Choosing operators to bound an electron attachment energy: one C–C π bond and one C–H σ bond of vinylcyclopropane with its C1–H7 bond stretched to 1.25 Å

Vinylcyclopropane (C₅H₈, SMILES C=CC1CC1, with its heavy atoms numbered from the left), with its C1–H7 bond stretched from 1.08 to 1.25 Å. Bond lengths in Å: C1–C2 1.32. We keep 4 electrons in 4 atom-centred combinations of RHF/6-31G orbitals, and freeze the other 34. They are 1 = sp(C1→H7), 2 = s(H7), 3 = p(C1), 4 = p(C2).

Let a_p and b_p remove an up and a down electron from orbital p, and E_pq = a_p†a_q + b_p†b_q. Then H = Σ h_pq E_pq + ½ Σ (pq|rs) (E_pq E_rs − δ_qr E_ps) is defined by these rounded integrals, with h_pq = h_qp and (pq|rs) = (qp|rs) = (rs|pq). Any others are set to zero. That can drop small repulsion integrals, apart from their mean field, which we add to h. With that and the rounding, this H is only a model of the active space. Energies are in millihartree.
h11 = −1765, h22 = −1408, h33 = −1566, h44 = −1181, h12 = −321, h34 = −136
(11|11) = 773, (11|22) = 453, (11|33) = 590, (11|44) = 314, (22|22) = 775, (22|33) = 345, (22|44) = 218, (33|33) = 595, (33|44) = 330, (44|44) = 617
(12|12) = 12, (13|13) = 62, (23|23) = 4, (34|34) = 6
(11|12) = −6, (11|34) = −17, (22|12) = 9, (22|34) = −5, (33|12) = −14, (33|34) = −11, (44|12) = −7, (44|34) = −13
(13|14) = −5, (13|23) = 3

Let E₁ be the lowest energy of this finite-basis H for 4 electrons with total spin 0 (sector 1), and E₂ that for 5 electrons with total spin 1/2 (sector 2), in the same orbitals. To bound E₂ − E₁ we need both energies from both sides. ⟨H⟩ is linear in the moments γ_pq = ⟨E_pq⟩ and Γ(pq|rs) = ⟨E_pq E_rs⟩ − δ_qr γ_ps, the spin-free one- and two-electron reduced density matrices (RDMs). As H is real, we can take the state to be real, with γ_pq = γ_qp and Γ(pq|rs) = Γ(rs|pq) = Γ(qp|sr). Minimizing ⟨H⟩ over all values of the moments that meet a chosen set of necessary conditions is a semidefinite program, and gives a lower bound (the variational 2-RDM method, or bootstrap).

Our operators are the excitations E_pq, the triplet excitations M_pq = √6 b_p†a_q, the singlet pairs S_pq = b_q a_p + b_p a_q, the triplet pairs T_pq = √6 a_q a_p, the hole pairs S† and T†, and c_p = √2 a_p and c†. The square roots only clear fractions. Averaging a state over all directions of its spin leaves γ and Γ unchanged, so we always do so, for trial states too. Then γ and Γ determine the averages of our operators' products. Normal ordering gives
⟨E_pq†E_rs⟩ = δ_pr γ_qs + Γ(qp|rs)
⟨M_pq†M_rs⟩ = 3δ_pr γ_qs − Γ(qp|rs) − 2Γ(qs|rp)
⟨S_pq†S_rs⟩ = Γ(pr|qs) + Γ(ps|qr)
For holes, add 2δ_pq w_rs + 2δ_rs w_pq − δ_ps w_rq − δ_rq w_ps to each Γ(pq|rs), where w = δ − γ.

The N-representability conditions that we impose are:
- Sum rules, two for the number of electrons and one for the total spin: in sector 1, Σ γ_pp = 4, Σ_r Γ(pq|rr) = 3γ_pq and Σ_r Γ(pr|rq) = 0, and in sector 2, Σ γ_pp = 5, Σ_r Γ(pq|rr) = 4γ_pq and Σ Γ(pq|qp) = −4.
- Box bounds: 0 ≤ γ_pp ≤ 2, 0 ≤ Γ(pp|qq) ≤ 4, and any other γ is within ±1 and Γ within ±2.
- ⟨A†A⟩ ≥ 0 for each single operator A above.
- The square O†O has ⟨O†O⟩ ≥ 0 for every real combination O of the operators in a chosen basis, so that their moment matrix ⟨A†B⟩ is positive semidefinite. It has a block for each type of operator, and the constant 1 counts as type E. Complete blocks give the P (S, T), Q (S†, T†) and G (E, M) conditions.

This H is small enough to diagonalize, so we do that first. To make a trial state for each sector, we take the main kets of its exact lowest state, and optimize and round their amplitudes. Each trial state, which we don't normalize, gives an upper bound. In its kets, pq creates the singlet pair a_p†b_q† + a_q†b_p†, pp creates a_p†b_p†, and a lone p creates a_p†.
ψ₁ = 50|12 34⟩ + 42|11 34⟩ + 35|12 33⟩ + 35|22 34⟩ + 30|12 44⟩ + 29|11 44⟩ + 28|11 33⟩ + 27|22 33⟩ + 20|22 44⟩ + 3|13 24⟩
Its energy is U₁ ≈ −4457.701, and its correlation energy, counted from the determinant of its most occupied natural orbitals, is 48. The orbitals hold 1.07, 0.93, 1.04 and 0.96 electrons.

ψ₂ = 50|12 33 4⟩ + 47|22 33 4⟩ − 44|12 44 3⟩ − 36|22 44 3⟩ + 35|11 33 4⟩ − 32|11 44 3⟩ − 3|13 44 2⟩ − 2|11 22 4⟩
Its energy is U₂ ≈ −4169.282, and its correlation energy, counted from the determinant of its most occupied natural orbitals, is 20. The orbitals hold 0.91, 1.09, 1.59 and 1.41 electrons. We also solve each sector with complete blocks beforehand, and use those bounds and the exact energies to decide when to stop.

Each sector's gap is its U minus its lower bound, a gain is a rise of that bound, and the window on E₂ − E₁ is the sum of the two gaps. We use one basis for both sectors. We start with the operators that come nearest to annihilating ψ₁:
Block T: T12, T34
Block T†: T12†, T34†
The bounds are then −5173 and −4925.

At each step we look for single operators or groups of up to three that would rule out either sector's minimizer, and shortlist them by cheap estimates that use the trial states. We try each candidate by solving both sectors again, and keep the one that narrows the window most per operator. Those that we show or work through are picked afterwards: the winner, the best for each sector alone, and a sample that favours the better ones. We give each with the lowest eigenvalue that its block would have at each sector's minimizer. It can gain only where that is negative. Choices are made before rounding, and ties or very near ties are broken arbitrarily. Gains, losses and computed bounds follow from the rounded gaps, so a very small gain or loss shows as zero. Moments, matrix entries, weights and other diagnostics are each rounded from unrounded values, so they can disagree in the last digits, or show as zero when small. Numbers are computed in floating point unless they are called proved. Proved bounds are rounded outwards, and their differences come from the printed numbers. By the minimizer we mean the optimal moments, taken near their analytic centre if they aren't unique.

The dual solution is a certificate: it writes ⟨H⟩ as the bound plus nonnegative terms, such as weighted squares. A term's slack is its value in ψ, so the slacks add up to the gap and show where the bound, or ψ, falls short. In a tight certificate, an operator's square can therefore have a large weight only if the operator nearly annihilates ψ. A certificate's split into squares isn't unique, so squares that we quote in different places can come from different splits.

Step 1. The gaps are 715 and 756. We try 15 candidates, and show 5.
Sector 1. Terms with most slack, taking at most one from each block: 62(2 + Γ(13|13)) has 124; 28(2 + Γ(12|22)) has 67.
The minimizer in sector 1 has Γ(13|13) = −2 (0.00 in ψ₁; coefficient 62 in ⟨H⟩, counting every term with this moment), γ11 = 1, γ33 = 1, Γ(11|11) = 0 and Γ(33|33) = 0. For O = S11† + S33†,
⟨O†O⟩ = [4 − 4γ11 + 2Γ(11|11)] + [4 − 4γ33 + 2Γ(33|33)] + 4Γ(13|13) = 0.00 + 0.00 − 8.00 = −8.00, against 1.2 in ψ₁.
add | eigenvalue in sector 1 | in sector 2 | gain in sector 1 | in sector 2
E13, E31 | −1.0 | −1.3 | 62 | 83
M21, M22, M44 | −8.9 | −6.6 | 90 | 65
M31, M41 | −1.9 | −5.1 | 21 | 57
S11†, S33† | −4.0 | −4.0 | 124 | 124
S12†, S22†, S33† | −8.7 | −9.2 | 108 | 110
We keep S11† and S33†. The new certificate in sector 1 has S11† in the square of S11† + 0.85 S33†, with weight 18, and its cross terms with S11† supply all of the coefficient 62 of Γ(13|13) in ⟨H⟩.

Step 2. The gaps are 591 and 632. We try 10 candidates, and show 8.
Sector 1. The off-diagonal moments that lower the minimizer's energy most, relative to ψ₁, are Γ(12|22) = −2 (0.44 in ψ₁; coefficient 18 in ⟨H⟩), Γ(34|44) = 2 (0.43 in ψ₁; coefficient −26 in ⟨H⟩) and Γ(11|34) = 2 (0.99 in ψ₁; coefficient −34 in ⟨H⟩).
The minimizer in sector 2 has Γ(12|22) = −2 (0.54 in ψ₂; coefficient 18 in ⟨H⟩), γ11 = 1.33, γ12 = 1, γ22 = 1, Γ(11|22) = 1, Γ(12|21) = 0 and Γ(22|22) = 0. For O = S22† + 0.9 S12†,
⟨O†O⟩ = [4 − 4γ22 + 2Γ(22|22)] + 0.81[2 − γ11 − γ22 + Γ(11|22) + Γ(12|21)] + 1.8[2Γ(12|22) − 2γ12] = 0.00 + 0.54 − 10.80 = −10.26, against less than 0.1 in ψ₂.
add | eigenvalue 1 | eigenvalue 2 | gain 1 | gain 2
M12, M22 | −4.7 | −4.1 | 54 | 42
M21, M22 | −7.6 | −6.5 | 84 | 65
M31, M41 | −1.9 | −5.1 | 21 | 57
S12, S22 | −3.1 | −3.5 | 59 | 46
S12† | −3.6 | −4.2 | 15 | 41
S12†, S22† | −9.0 | −9.4 | 136 | 138
S22† | −5.7 | −5.7 | 32 | 32
S44† | −4.0 | −4.0 | 12 | 12
We keep S12† and S22†. The operator S12† + 0.9 S11† puts an electron into the bonding combination of s(H7) and sp(C1→H7), φ2 + 0.9φ1 (where φ_p is orbital p), which already holds 1.98 electrons. So its square averages to only 0.045 in ψ₂, against 1.2 for S12† alone. The new certificate in sector 2 has S12† in the square of S22† + 0.19 S33† + 0.08 S12† + 0.06 S11†, with weight 100, and its cross terms with S12† supply all of the coefficient 6 of Γ(13|23) in ⟨H⟩.

Step 3. The gaps are 455 and 494. We try 10 candidates, and show 4.
Sector 2. Slack in each block or other part of the certificate, leaving out any that rounds to zero: box bounds 326, single operators 69, S† 99.
Sector 2. Terms with most slack: 328(1 − γ34) has 167; the square of S22† + 0.49 S11† + 0.16 S33† + 0.07 S12† with weight 70 has 99.
The minimizer in sector 1 has Γ(11|44) = 2 (1.05 in ψ₁), γ11 = 1.00, γ44 = 1, Γ(11|11) = 0.01 and Γ(44|44) = 0. For O = E11 − E44,
⟨O†O⟩ = [γ11 + Γ(11|11)] + [γ44 + Γ(44|44)] − 2Γ(11|44) = 1.01 + 1.00 − 4.00 = −1.99, against 0.67 in ψ₁.
add | eigenvalue 1 | eigenvalue 2 | gain 1 | gain 2
E11, E44 | −1.0 | −0.33 | 73 | 17
M23, M24 | −7.6 | −5.5 | 21 | 21
S34† | −3.1 | −4.5 | 19 | 32
S44† | −4.0 | −4.0 | 12 | 12
We keep S34†, which puts a singlet pair into p(C1) and p(C2). The new certificate in sector 2 has S34† in the square of S34† − 0.15 S33† − 0.13 S11†, with weight 20, and its cross terms with S34† supply all of the coefficient −10 of Γ(13|14) in ⟨H⟩.

Step 4. The gaps are 436 and 462. We try 9 candidates, and show 7.
The minimizer in sector 2 has Γ(34|34) = −2 (0.00 in ψ₂; coefficient 6 in ⟨H⟩), γ33 = 1.33, γ44 = 1.33, Γ(33|33) = 0.67 and Γ(44|44) = 0.67. For O = S33† + S44†,
⟨O†O⟩ = [4 − 4γ33 + 2Γ(33|33)] + [4 − 4γ44 + 2Γ(44|44)] + 4Γ(34|34) = 0.02 + 0.02 − 8.00 = −7.96, against less than 0.01 in ψ₂.
add | eigenvalue 1 | eigenvalue 2 | gain 1 | gain 2
E11, E44 | −1.0 | −0.33 | 70 | 17
E22, E33 | −1.0 | −0.56 | 52 | 14
M11, M34, M44 | −4.6 | −7.0 | 28 | 51
M31, M41 | −2.0 | −5.1 | 30 | 57
S13, S14 | −0.75 | −2.9 | 10 | 29
S23†, S24† | −4.3 | −1.3 | 30 | 0
S44† | −4.3 | −4.5 | 18 | 28
We keep S44†, which puts a singlet pair into p(C2). The new certificate in sector 2 has S44† in the square of S44† − 0.03 S34† + …, with weight 124, and its cross terms with S44† supply −16 of the coefficient −26 of Γ(34|44) in ⟨H⟩.

Step 5. The gaps are 418 and 434. We try 19 candidates, and show 9.
Sector 1. Slack by part: box bounds 122, single operators 118, S† 178.
Sector 1. Off the diagonal, the energy is lowered most by Γ(11|34) = 2 (0.99 in ψ₁; coefficient −34 in ⟨H⟩), Γ(12|33) = 2 (1.01 in ψ₁; coefficient −28 in ⟨H⟩), γ34 = 1 (0.92 in ψ₁; coefficient −272 in ⟨H⟩) and γ12 = 1 (0.969 in ψ₁; coefficient −642 in ⟨H⟩).
The minimizer in sector 2 has γ34 = 1 (0.49 in ψ₂; coefficient −272 in ⟨H⟩), Γ(34|44) = 1 (0.49 in ψ₂; coefficient −26 in ⟨H⟩), γ33 = 1.33 (1.59 in ψ₂), γ44 = 1.33, Γ(34|43) = −0.67 and Γ(44|44) = 0.67. For O = E43 − 0.7 E44,
⟨O†O⟩ = [γ33 + Γ(34|43)] + 0.49[γ44 + Γ(44|44)] − 1.4[γ34 + Γ(34|44)] = 0.66 + 0.98 − 2.80 = −1.16, against 0.31 in ψ₂.
add | eigenvalue 1 | eigenvalue 2 | gain 1 | gain 2
E11, E44 | −1.0 | −0.33 | 70 | 17
E33, E34 | −0.41 | −0.78 | 11 | 62
E43, E44 | −0.59 | −0.77 | 66 | 89
M11, M34, M43 | −2.0 | −6.5 | 9 | 22
M23, M24 | −5.4 | −1.5 | 68 | 0
M23, M24, M41 | −6.3 | −1.5 | 69 | 0
M31, M41 | −2.9 | −5.1 | 40 | 57
S12, S22 | −1.1 | −1.5 | 75 | 44
S13†, S14† | −0.74 | −2.5 | 9 | 29
We keep E43 and E44. To see why E43 and E44 go together, note that E43|12 33 4⟩ = −0.5 E44|12 44 3⟩. These kets have amplitudes 50 and −44 in ψ₂, so they cancel in E43 − 0.57 E44. Its square averages to 0.19 in ψ₂, against 0.59 for E43 alone. The new certificate in sector 2 has E44 in the square of E43 − 0.7 E44, with weight 122, and its cross terms with E44 supply −170 of the coefficient −272 of γ34 in ⟨H⟩.

Step 6. The gaps are 352 and 345. We try 15 candidates, and show 5.
Sector 1. Terms with most slack: the square of S22† + 0.56 S11† + 0.16 S33† + 0.1 S44† + … with weight 60 has 105; the square of M32 with weight 35 has 45.
The minimizer in sector 1 has Γ(11|44) = 2.00 (1.05 in ψ₁), γ11 = 1.00, γ44 = 1.00, Γ(11|11) = 0.01 and Γ(44|44) = 0.10. For O = E11 − E44,
⟨O†O⟩ = [γ11 + Γ(11|11)] + [γ44 + Γ(44|44)] − 2Γ(11|44) = 1.01 + 1.10 − 4.00 = −1.89, against 0.67 in ψ₁.
add | eigenvalue 1 | eigenvalue 2 | gain 1 | gain 2
E11 | −1.1 | −0.27 | 67 | 6
E11, E34 | −1.6 | −1.0 | 99 | 35
E22 | −0.41 | −0.24 | 11 | 11
E34 | −0.13 | −0.11 | 12 | 17
M31, M41 | −3.0 | −4.5 | 42 | 46
We keep E11, which counts the electrons in sp(C1→H7).

Step 7. The gaps are 284.6 and 339. We try 14 candidates, and show 10.
Sector 2. Terms with most slack: the square of S22† + 0.62 S11† + 0.16 S33† − 0.03 S34† + … with weight 58 has 117; the square of E43 − 0.67 E44 − 0.09 E11 with weight 127 has 47.
The minimizer in sector 1 has Γ(12|44) = −1.44 (0.93 in ψ₁; coefficient −14 in ⟨H⟩) and Γ(11|12) = 1.62 (0.53 in ψ₁; coefficient −12 in ⟨H⟩). For A = E11, B = E12 and C = E44,
⟨A†A⟩ = γ11 + Γ(11|11) = 1.54
⟨A†B⟩ = γ12 + Γ(11|12) = 2.62, ⟨B†B⟩ = γ22 + Γ(12|21) = 1.82
⟨A†C⟩ = Γ(11|44) = 1.39, ⟨B†C⟩ = Γ(12|44) = −1.44, ⟨C†C⟩ = γ44 + Γ(44|44) = 1.25
So O = A − B − 0.8C has ⟨O†O⟩ = −5.6, against 0.67 in ψ₁.
add | eigenvalue 1 | eigenvalue 2 | gain 1 | gain 2
1 | −0.069 | −0.054 | 10.0 | 5
E12 | −2.2 | −1.6 | 22.2 | 53
E21 | −1.4 | −0.56 | 8.5 | 12
E22 | −0.38 | −0.45 | 17.5 | 16
E33 | −0.26 | −0.16 | 14.2 | 5
E34 | −0.65 | −0.62 | 31.3 | 29
M11, M33, M43 | −2.9 | −5.7 | 40.7 | 76
M23, M24 | −3.9 | −1.0 | 41.4 | 0
M41, M42 | −4.6 | −1.9 | 8.9 | 1
S23†, S24† | −2.4 | −0.41 | 25.0 | 0
We keep E12, which moves an electron from s(H7) to sp(C1→H7). The operator E12 − 1.1 E11 takes an electron from the antibonding combination of s(H7) and sp(C1→H7), φ2 − 1.1φ1, which holds only 0.02 electrons. So its square averages to only 0.079 in ψ₂, against 1.7 for E12 alone. The new certificate in sector 2 has E12 in the square of E12 − 0.87 E11 + 0.15 E44, with weight 48.

Step 8. The gaps are 262.4 and 286.2. We try 12 candidates, and show 6.
Sector 1. Slack by part: box bounds 73, single operators 75, E 46, S† 68.
Sector 1. Terms with most slack: the square of S33† + 0.66 S22† + 0.47 S44† + 0.46 S11† + … with weight 28 has 45; the square of E11 − 0.72 E43 − 0.12 E12 − 0.08 E44 with weight 43 has 35.
The minimizer in sector 1 has Γ(11|34) = 1.72 (0.99 in ψ₁; coefficient −34 in ⟨H⟩), γ11 = 1.02, γ33 = 0.98, γ44 = 1.02, Γ(11|11) = 0.50, Γ(34|34) = 0.08 and Γ(34|43) = 0.98. For O = E11 − 0.6 E34 − 0.6 E43,
⟨O†O⟩ = [γ11 + Γ(11|11)] + 0.36[γ44 + Γ(34|43)] + 0.36[γ33 + Γ(34|43)] − 2.4Γ(11|34) + 0.72Γ(34|34) = 1.52 + 0.72 + 0.71 − 4.13 + 0.06 = −1.12, against 0.59 in ψ₁.
add | eigenvalue 1 | eigenvalue 2 | gain 1 | gain 2
1 | −0.077 | −0.019 | 11.5 | 1.5
E22 | −0.44 | −0.090 | 16.9 | 2.6
E33 | −0.28 | −0.17 | 17.8 | 6.3
E34 | −0.73 | −0.58 | 23.5 | 20.9
M23, M24 | −4.0 | 0.32 | 43.4 | 0.0
S23†, S24† | −2.5 | −0.15 | 25.5 | 0.0
We keep E34, which moves an electron from p(C2) to p(C1). The new certificate in sector 1 has E34 in the square of E43 − 0.97 E11 + 0.7 E34 − 0.53 E44, with weight 18, and its cross terms with E34 supply −24 of the coefficient −34 of Γ(11|34) in ⟨H⟩.

Step 9. The gaps are 238.9 and 265.3. We try 11 candidates, and show 7.
Sector 2. Slack by part: box bounds 44, single operators 111, E 32, S† 78.
The minimizer in sector 1 has Γ(12|43) = 1.91 (0.93 in ψ₁; coefficient 0 in ⟨H⟩). For A = E43, B = E21 and C = E44,
⟨A†A⟩ = γ33 + Γ(34|43) = 1.97
⟨A†B⟩ = Γ(12|43) = 1.91, ⟨B†B⟩ = γ11 + Γ(12|21) = 1.88
⟨A†C⟩ = γ34 + Γ(34|44) = 1.52, ⟨B†C⟩ = Γ(12|44) = 0.64, ⟨C†C⟩ = γ44 + Γ(44|44) = 1.27
So O = A − 0.7B − 0.7C has ⟨O†O⟩ = −0.66, against 0.86 in ψ₁.
add | eigenvalue 1 | eigenvalue 2 | gain 1 | gain 2
1 | −0.12 | −0.16 | 19.5 | 14.6
E13, E14 | −1.5 | −2.5 | 16.1 | 25.3
E21 | −0.50 | −0.40 | 10.5 | 3.9
E33 | −0.84 | −0.77 | 46.6 | 76.1
M23, M24, M31 | −3.7 | 0.36 | 36.8 | 0.0
S13, S14 | −1.9 | −2.5 | 19.7 | 25.3
T13†, T14† | −1.1 | −3.2 | 11.3 | 34.7
We keep E33, which counts the electrons in p(C1). The new certificate in sector 2 has E33 in the square of E44 − 0.85 E33 + 0.68 E34 − 0.6 E43 + …, with weight 73, and its cross terms with E33 supply −84 of the coefficient −272 of γ34 in ⟨H⟩.

Step 10. The gaps are 192.3 and 189.2. We try 10 candidates, and show 7.
Sector 1. Terms with most slack: the square of S22† + 0.36 S33† + 0.32 S11† + 0.17 S12† + … with weight 42 has 50; 65Γ(22|22) has 21; the square of S22 with weight 32 has 21.
Sector 1. Off the diagonal, the energy is lowered most by γ12 = 1 (0.969 in ψ₁; coefficient −642 in ⟨H⟩), Γ(13|13) = −0.31 (0.00 in ψ₁; coefficient 62 in ⟨H⟩) and Γ(13|31) = −0.86 (−0.58 in ψ₁; coefficient 62 in ⟨H⟩).
The minimizer in sector 1 has Γ(23|42) = −2 (−0.43 in ψ₁; coefficient 0 in ⟨H⟩) and Γ(22|34) = 0.43 (0.86 in ψ₁; coefficient −10 in ⟨H⟩). For A = M23, B = M24 and C = M31,
⟨A†A⟩ = 3γ33 − 2Γ(22|33) − Γ(23|32) = 0.45
⟨A†B⟩ = 3γ34 − 2Γ(22|34) − Γ(23|42) = 3.62, ⟨B†B⟩ = 3γ44 − 2Γ(22|44) − Γ(24|42) = 1.40
⟨A†C⟩ = −3Γ(13|23) = −1.06, ⟨B†C⟩ = −Γ(13|24) − 2Γ(14|23) = 1.89, ⟨C†C⟩ = 3γ11 − 2Γ(11|33) − Γ(13|31) = 2.16
So O = A − 0.9B + 0.5C has ⟨O†O⟩ = −7.2, against 0.63 in ψ₁.
add | eigenvalue 1 | eigenvalue 2 | gain 1 | gain 2
1 | −0.15 | −0.021 | 22.1 | 0.9
E13, E14 | −1.4 | −2.2 | 15.3 | 20.6
E21 | −0.21 | −0.34 | 2.3 | 19.5
E22 | −0.64 | −0.10 | 22.1 | 0.9
M23, M24 | −2.7 | 1.2 | 26.9 | 0.0
M23, M24, M31 | −3.5 | 0.22 | 36.8 | 0.0
S13, S14 | −1.7 | −2.2 | 20.0 | 20.7
We keep the constant.

Step 11. The gaps are 170.2 and 188.3. We try 8 candidates, and show 5.
The minimizer in sector 2 has Γ(12|21) = 0.13 (0.60 in ψ₂; coefficient 12 in ⟨H⟩), Γ(12|12) = 0.01 (0.39 in ψ₂; coefficient 12 in ⟨H⟩), γ11 = 1.42, γ12 = 1 and γ22 = 1.00. For O = E12 + 0.8 E21 − 1.4,
⟨O†O⟩ = [γ22 + Γ(12|21)] + 0.64[γ11 + Γ(12|21)] + 1.96 + 1.6Γ(12|12) − 5.04γ12 = 1.13 + 0.99 + 1.96 + 0.02 − 5.04 = −0.94, against 0.34 in ψ₂.
add | eigenvalue 1 | eigenvalue 2 | gain 1 | gain 2
E13, E14 | −1.6 | −2.2 | 16.0 | 21.2
E21 | −0.15 | −0.39 | 80.4 | 125.7
S13, S14 | −1.6 | −2.2 | 17.2 | 20.7
T23, T24 | −1.5 | 1.3 | 15.0 | 0.0
T13†, T14† | −1.5 | −2.9 | 15.0 | 27.4
We keep E21, which moves an electron from sp(C1→H7) to s(H7).

Step 12. The gaps are 89.8 and 62.6. We try 18 candidates, and show 8.
Sector 1. Slack by part: box bounds 25, single operators 24, E 18, S† 23.
Sector 1. Terms with most slack: the square of S13† with weight 58 has 23; the square of S11† + 0.77 S33† + 0.21 S12† + 0.18 S22† + … with weight 22 has 23.
The minimizer in sector 1 has Γ(23|42) = −2 (−0.43 in ψ₁; coefficient 0 in ⟨H⟩). For A = S24† and B = S23†,
⟨A†A⟩ = 2 − γ22 − γ44 + Γ(22|44) + Γ(24|42) = 0.14
⟨A†B⟩ = −γ34 + Γ(22|34) + Γ(23|42) = −2.05, ⟨B†B⟩ = 2 − γ22 − γ33 + Γ(22|33) + Γ(23|32) = 0.79
So O = A + 0.9B has ⟨O†O⟩ = −2.9, against 0.07 in ψ₁.
add | eigenvalue 1 | eigenvalue 2 | gain 1 | gain 2
E13, E14 | −1.5 | −1.7 | 16.5 | 16.3
E13, E23 | −1.6 | −1.4 | 10.4 | 8.3
M12, M21, M33 | −3.4 | −3.0 | 8.3 | 7.0
M12, M21, M44 | −3.2 | −1.3 | 8.0 | 0.0
M23, M24 | −1.5 | 1.7 | 14.8 | 0.0
S13, S14 | −1.5 | −1.9 | 17.4 | 18.2
S23†, S24† | −1.6 | −0.011 | 17.0 | 0.0
T13†, T14† | −1.5 | −2.3 | 14.9 | 21.4
We keep T13† and T14†. The operator T14† + 1.2 T13† puts an electron into the bonding combination of p(C2) and p(C1), φ4 + 1.2φ3, which already holds 2.00 electrons. So its square averages to only 0.005 in ψ₂, against 1.0 for T14† alone. The new certificate in sector 2 has T14† in the square of T13† + 0.86 T14†, with weight 5.8, and its cross terms with T14† supply all of the coefficient −10 of Γ(13|41) in ⟨H⟩.

Step 13. The gaps are 74.9 and 41.2. We try 8 candidates, and show 7.
Sector 1. Off the diagonal, the energy is lowered most by Γ(13|13) = −0.40 (0.00 in ψ₁; coefficient 62 in ⟨H⟩), Γ(13|31) = −0.90 (−0.58 in ψ₁; coefficient 62 in ⟨H⟩) and γ12 = 0.990 (0.969 in ψ₁; coefficient −642 in ⟨H⟩).
The minimizer in sector 1 has Γ(13|32) = −2 (−0.50 in ψ₁; coefficient 6 in ⟨H⟩). For A = S13† and B = S23†,
⟨A†A⟩ = 2 − γ11 − γ33 + Γ(11|33) + Γ(13|31) = 0
⟨A†B⟩ = −γ12 + Γ(12|33) + Γ(13|32) = −2.03, ⟨B†B⟩ = 2 − γ22 − γ33 + Γ(22|33) + Γ(23|32) = 0.77
So O = A + 0.8B has ⟨O†O⟩ = −2.8, against 0.02 in ψ₁.
add | eigenvalue 1 | eigenvalue 2 | gain 1 | gain 2
M12, M21, M33 | −3.4 | −3.0 | 8.2 | 7.0
M31, M32 | −1.4 | −1.0 | 8.3 | 5.8
S14, S24 | −1.5 | −0.71 | 9.8 | 0.0
S13†, S23† | −1.7 | −1.5 | 12.0 | 9.0
T13, T23 | −1.5 | −1.1 | 9.0 | 6.6
T23† | −0.37 | −0.46 | 0.0 | 0.0
T24† | −1.6 | −0.89 | 9.0 | 0.0
We keep S13† and S23†. The operator S23† + 1.1 S13† puts an electron into the bonding combination of s(H7) and sp(C1→H7), φ2 + 1.1φ1, which already holds 1.97 electrons. So its square averages to only 0.030 in ψ₁, against 0.56 for S23† alone. The new certificate in sector 1 has S23† in the square of S13† + 0.05 S23†, with weight 56, and its cross terms with S23† supply all of the coefficient 6 of Γ(13|32) in ⟨H⟩.

Step 14. The gaps are 62.9 and 32.2. We try 10 candidates, and show 9.
The minimizer in sector 2 has Γ(11|22) = 0.69 (0.60 in ψ₂), Γ(12|21) = 0.69 (0.60 in ψ₂; coefficient 12 in ⟨H⟩), Γ(11|12) = 0.448 (0.432 in ψ₂; coefficient −12 in ⟨H⟩), γ11 = 0.90 and Γ(11|11) = 0.33. For O = M21 + 0.7 M11,
⟨O†O⟩ = [3γ11 − 2Γ(11|22) − Γ(12|21)] + 0.49[3γ11 − 3Γ(11|11)] − 4.2Γ(11|12) = 0.63 + 0.84 − 1.88 = −0.41, against 0.005 in ψ₂.
add | eigenvalue 1 | eigenvalue 2 | gain 1 | gain 2
E13, E31, E32 | −0.90 | −0.49 | 44.3 | 8.2
E41, E42 | 0 | −0.71 | 0.0 | 0.0
M11, M21 | −0.26 | −0.27 | 12.1 | 13.4
M23, M41, M42 | −2.4 | 0.49 | 15.9 | 0.0
S13, S23 | −0.64 | −0.45 | 27.6 | 5.1
S14† | −0.52 | −0.54 | 11.9 | 6.5
S24† | −0.90 | −0.28 | 2.2 | 0.0
T23† | −0.55 | −0.27 | 22.2 | 9.3
T24† | −0.030 | −0.88 | 0.0 | 0.0
We keep T23†, which puts a triplet pair into s(H7) and p(C1). The operator T23† + 1.1 T13† puts an electron into the bonding combination of s(H7) and sp(C1→H7), φ2 + 1.1φ1, which already holds 1.97 electrons. So its square averages to only 0.086 in ψ₁, against 1.5 for T23† alone. The new certificate in sector 1 has T23† in the square of T23† + 0.95 T13†, with weight 46, and its cross terms with T23† supply −262 of the coefficient −642 of γ12 in ⟨H⟩.

Step 15. The gaps are 40.7 and 22.90. We try 11 candidates, and show 7.
Sector 1. Terms with most slack: the square of S11† + 0.74 S33† + 0.23 S12† + 0.17 S22† + … with weight 24 has 22.
The minimizer in sector 2 has Γ(13|32) = −0.53 (−0.77 in ψ₂; coefficient 6 in ⟨H⟩), Γ(23|32) = −1.05 (−0.84 in ψ₂; coefficient 4 in ⟨H⟩), Γ(13|31) = −0.91 (−0.74 in ψ₂; coefficient 62 in ⟨H⟩), Γ(11|33) = 1.36, Γ(12|33) = 1.50 and Γ(22|33) = 1.68. For O = S13 − 0.9 S23,
⟨O†O⟩ = [Γ(11|33) + Γ(13|31)] + 0.81[Γ(22|33) + Γ(23|32)] − 1.8[Γ(12|33) + Γ(13|32)] = 0.45 + 0.51 − 1.75 = −0.79, against 0.032 in ψ₂.
add | eigenvalue 1 | eigenvalue 2 | gain 1 | gain 2
E24, E31, E32 | −0.75 | −0.43 | 14.8 | 11.28
E31, E32 | −0.084 | −0.43 | 5.8 | 11.27
E31, E42 | −0.093 | −0.20 | 0.8 | 3.73
M14, M23, M32 | −1.8 | 0.85 | 1.0 | 0.00
S12, S33, S34 | −1.0 | 0.41 | 10.7 | 0.00
S13, S23 | −0.13 | −0.44 | 5.4 | 11.78
T24† | −0.28 | −1.1 | 0.0 | 0.00
We keep E24, E31 and E32.

With 22 operators added, the gaps are 25.86 and 11.62. We stop here to keep the program small. Complete blocks would leave 2.183 and 1.552. This is what each of the earlier choices is now worth:
operators | loss in sector 1 if removed | in sector 2
S11†, S33† | 183.2 | 171.1
S12†, S22† | 46.9 | 38.9
S34† | 40.6 | 19.9
S44† | 9.2 | 0.58
E43, E44 | 165.2 | 135.2
E11 | 80.5 | 89.8
E12 | 56.1 | 66.2
E34 | 43.3 | 24.2
E33 | 107.8 | 50.6
1 | 95.7 | 38.9
E21 | 91.9 | 102.8
T13†, T14† | 14.5 | 37.3
S13†, S23† | 43.5 | 24.0
T23† | 0.00 | 15.28

The sum-of-squares certificate for the conditions that we chose, rounded to rational numbers and verified in exact arithmetic, proves E₁ ≥ −4483.56. These are some of its main squares:
weight | operator | slack
387 | E33 + 0.73 E11 + 0.61 E44 − 2.13 + … | 3.4
221 | E44 + 0.34 E34 + 0.32 E21 − 1.7 + … | 2.8
121 | S13† + 0.78 S23† | 2.5
63 | S12† + 0.74 S11† + 0.71 S22† − 0.05 S34† + … | 2.3
The sum E33 + E44 counts the electrons in p(C1) and p(C2) together, and that number fluctuates much less than its parts: its variance is 0 in ψ₁, against 0.31 for E33 alone.

The sum-of-squares certificate for the conditions that we chose, rounded to rational numbers and verified in exact arithmetic, proves E₂ ≥ −4180.90. These are some of its main squares:
weight | operator | slack
461 | E11 + 0.67 E33 + 0.54 E44 − 2.78 + … | 0.8
150 | E44 − 0.63 E43 + 0.55 E34 − 1.56 + … | 2.1
69 | S12† + 0.84 S22† + 0.51 S11† + … | 0.4
44 | T23† + 0.86 T13† | 1.2

With the trial states, we have proved −4483.56 ≤ E₁ ≤ −4457.70 and −4180.90 ≤ E₂ ≤ −4169.28, and so 276.80 ≤ E₂ − E₁ ≤ 314.28. In particular, sector 1 is the lower. This holds for this rounded H, and is not a bound for the real molecule. Our earlier diagonalization gave E₂ − E₁ ≈ 288.55.